Bounds from closed walks for the Hubbard model on a chain with four-rings and five sites per cell at n = 1

Spin-½ electrons move on an infinite one-dimensional lattice with sites A, B, C, D and E in each cell. Each cell's bonds, with the far end's cell offset in brackets, are of four types:
  α: A–B, A–D, B–E, D–E, with t = 1
  β: A–E(1), with t = 1
  γ: B–D(1), D–B(1), with t = 1
  δ: B–C, C–D, with t = 0.5
Coordination numbers are 3 for A and E, 5 for B and D, and 2 for C.

  H = −Σ_bonds t T_ij + Σ_sites U d_i,

with T_ij = Σ_σ (c†_iσ c_jσ + h.c.), n_i = n_i↑ + n_i↓ and d_i = n_i↑ n_i↓. Here U = 10. There is n = 1 electron per site, and e is the ground-state energy per site. What do closed walks prove about e and ⟨d⟩?

Bounds are rounded outwards (lower ones down, upper ones up). Gaps come from the printed bounds, as does the percentage after “at least”, which is rounded down.

The Langer–Mattis bound. The lattice is bipartite, so averaging over particle–hole conjugation makes every ⟨n_iσ⟩ = ½. Then b_iσ = (2n_i,−σ − 1)c_iσ has {b, b†} = 1 and ⟨{c, b†}⟩ = 0, so c and b obey Pauli's principle as two orbitals would. Since d = (c†b + b†c)/4 + n_σ/2, H is quadratic in them apart from U/4 per site, and a level ε of the hopping matrix gives the block [[ε, 1.25], [1.25, 0]] for each spin. Filling the negative levels gives
  e ≥ 2.5 − avg √(ε² + 6.25),
where avg is the mean over that matrix's spectrum. The Fermi sea in a staggered magnetic field ±Δ has ⟨d_i⟩ = ¼ − m_i², m_i being its staggered shift of ⟨n_i↑⟩. With |U|m² ≥ 2Δm − Δ²/|U|,
  e ≤ 2.5 + Δ²/10 − avg √(ε² + Δ²).

At wave number k the levels solve ε⁵ − (7.5 + 2 cos 2k)ε³ + (13 cos k)ε² − (1.5 + 2 cos 2k)ε − cos k = 0. Let w count the walks of j steps to each site, weighted by the product of their t. Then Σw², averaged over the start, is M_2j = avg ε^2j.
  From A (and likewise E), by j:
    1: 1 on B, D, E(1). Σw² = 3.
    2: 3 on A; 2 on E, B(1), D(1); 1 on B(−1), D(−1), C. Σw² = 24.
    3: 8.5 on B, D; 7 on E(1); 4 on A(−1), A(1); 2 on E(−1), C(1), B(2), D(2); 1 on B(−2), D(−2), C(−1). Σw² = 244.5.
    4: 24 on A; 22.5 on B(1), D(1); 21 on E; 16 on B(−1), D(−1); 8.5 on C; 8 on E(2); 4 on A(−2), A(2); 2 on E(−2), C(2), B(3), D(3); 1 on B(−3), D(−3), C(−2). Σw² = 2728.75.
    5: 87.75 on B, D; 69 on E(1); 53 on A(−1), A(1); 37.5 on B(2), D(2); 36 on E(−1); 23.5 on B(−2), D(−2); 22.5 on C(1); 16 on C(−1); 8 on E(3); 4 on A(−3), A(3); 2 on E(−3), C(3), B(4), D(4); 1 on B(−4), D(−4), C(−3). Σw² = 31869.375.
  From B (and likewise D), by j:
    1: 1 on D(−1), A, E, D(1); 0.5 on C. Σw² = 4.25.
    2: 4.25 on B; 2.25 on D; 2 on A(−1), E(1); 1 on B(−2), E(−1), A(1), B(2); 0.5 on C(−1), C(1). Σw² = 35.625.
    3: 8.5 on D(−1), A, E, D(1); 5.5 on B(−1), B(1); 3.25 on C; 2 on A(−2), E(2); 1 on D(−3), E(−2), A(2), D(3); 0.5 on C(−2), C(2). Σw² = 372.5625.
    4: 35.625 on B; 29.625 on D; 22.5 on A(−1), E(1); 16 on E(−1), A(1); 12.75 on B(−2), B(2); 8.75 on D(−2), D(2); 7 on C(−1), C(1); 2 on A(−3), E(3); 1 on B(−4), E(−3), A(3), B(4); 0.5 on C(−3), C(3). Σw² ≈ 4260.0.
  From C, by j:
    1: 0.5 on B, D. Σw² = 0.5.
    2: 1 on A, E; 0.5 on B(−1), D(−1), C, B(1), D(1). Σw² = 3.25.
    3: 3.25 on B, D; 2 on A(−1), E(1); 1 on E(−1), A(1); 0.5 on B(−2), D(−2), C(−1), C(1), B(2), D(2). Σw² = 32.625.
    4: 8.5 on A, E; 7 on B(−1), D(−1), B(1), D(1); 3.25 on C; 2 on A(−2), E(2); 1 on E(−2), A(2); 0.5 on B(−3), D(−3), C(−2), C(2), B(3), D(3). Σw² = 362.5625.
    5: 32.625 on B, D; 22.5 on A(−1), E(1); 16 on E(−1), A(1); 10.75 on B(−2), D(−2), B(2), D(2); 7 on C(−1), C(1); 2 on A(−3), E(3); 1 on E(−3), A(3); 0.5 on B(−4), D(−4), C(−3), C(3), B(4), D(4). Σw² ≈ 4225.0.
Carried on to j = 6, this gives M_2 = (2 × 3 + 2 × 4.25 + 0.5)/5 = 3, M_4 = (2 × 24 + 2 × 35.625 + 3.25)/5 = 24.5, M_6 = (2 × 244.5 + 2 × 372.5625 + 32.625)/5 = 253.35, M_8 = 2868.025, M_10 ≈ 33891 and M_12 ≈ 410290. Numbers marked ≈ are rounded from exact fractions, which the later steps use.

In x = ε², the square root has negative even derivatives and positive odd ones. So Gauss's quadrature overestimates its mean, and Radau's, with an extra node at x = 0, underestimates it.
  One Gauss node, at M_2: e ≥ 2.5 − √(3 + 6.25) ≥ −0.5414.
  One Radau node, at M_4/M_2 = 49/6 with weight M_2²/M_4 = 18/49, and Δ = 4.7: 2.5 + 2.209 − (31/49) × 4.7 − (18/49)√(49/6 + 22.09) gives e ≤ −0.2851.
More nodes are zeros of the orthogonal polynomials P_(j+1) = εP_j − a_j P_(j−1), with a_j = 3, 31/6, 1598/465, 1053/310, 121861/43146, ≈3.7986. An equation with ≈ has rounded coefficients, and the nodes solve the exact one. Each sum is of weight × square root, and its bound is certified from unrounded values.
  Gauss, to M_6: 310x² − 3597x + 3196 = 0 at 0.96953 and 10.63370; 0.78990 × 2.68692 + 0.21010 × 4.10898 ≈ 2.98569, so e ≥ −0.4857.
  Radau, to M_8, Δ = 4.7: 20x² − 300x + 761 = 0 at 3.23385 and 11.76615; 0.46123 × 4.70000 + 0.39136 × 5.03228 + 0.14741 × 5.81860 ≈ 4.99493, so e ≤ −0.2859.
  Gauss, to M_10: x³ − 17.824x² + 70.822x − 29.119 ≈ 0 at 0.46390, 5.13367 and 12.22682; 0.64058 × 2.59112 + 0.23850 × 3.37397 + 0.12092 × 4.29847 ≈ 2.98428, so e ≥ −0.4843.
  Radau, to M_12, Δ = 4.7: x³ − 21.623x² + 127.8x − 173.66 ≈ 0 at 1.93640, 7.15811 and 12.52853; 0.38390 × 4.70000 + 0.37413 × 4.90167 + 0.14078 × 5.40815 + 0.10119 × 5.88375 ≈ 4.99493, so e ≤ −0.2859.
Walks of 16, 24 or 32 steps give −0.4843 ≤ e ≤ −0.2859, in <0.1 s. By Radau's rule the lower formula is at most −0.4842.

Anderson's bound instead spreads one cell of H − μN over equivalent terms of an operator h on the sites A0 B0 C0 D0 B1 E1, numbered from 1, and takes its lowest level over all particle numbers. Sites are named by position, so B1 is site B of cell 1. The best weights, at μ = 5, round to
  h = −0.93 T_12 − 2.24 T_14 − 0.83 T_56 − T_16 − 2 T_45 − 0.25 T_23 − 0.75 T_34 + 18.55 d_1 + 1.45 d_6 − 0.3 d_2 + 12.86 d_4 + 7.44 d_5 + 10 d_3 − 9.27 n_1 − 0.73 n_6 + 0.15 n_2 − 6.43 n_4 − 3.72 n_5 − 5 n_3.
With 0, 1, 2, … electrons the lowest levels are about 0.00, −10.83, −18.43, −23.36, −26.83, −27.770, −27.773, −27.771, −26.84, −23.37, −18.44, −10.83, 0.00. The proved minimum gives e ≥ [−27.7731 + 5 × 5]/5 ≥ −0.5547. A separate certificate, not shown, has less rounded coefficients, and its own minimum over all particle numbers gives −0.5546.
Below, U varies, and the best bounds' gap is relative to |upper bound|.
U | Langer–Mattis | cluster | upper bound | gap
2.5 | −0.9438 | −1.1743 | −0.7913 | 19%
5 | −0.7261 | −0.8796 | −0.5120 | 42%
10 | −0.4843 | −0.5546 | −0.2859 | 69%
20 | −0.2795 | −0.3025 | −0.1480 | 89%
40 | −0.1471 | −0.1543 | −0.0747 | 97%
The cluster is better in no row. At large U the two formulas tend to −6/|U| and −3/|U|.

At U = 10, a matrix-product state of bond dimension 100 improves the upper bound to −0.3306, so at least 22% of the gap between the two 32-step bounds lies on the upper side. Thus −0.4843 ≤ e ≤ −0.3306. The lower bound comes from walks of 32 steps, by a separate certificate that is not shown. Since e is concave in U with slope ⟨d⟩, the chord to U = 40 gives ⟨d⟩ ≥ (−0.1471 + 0.3306)/30 ≥ 0.006, and that to U = 5 gives ⟨d⟩ ≤ (−0.3306 + 0.7261)/5 ≤ 0.080. Uncertified, the lower formula's slope is 0.034, and the best trial state has 0.029.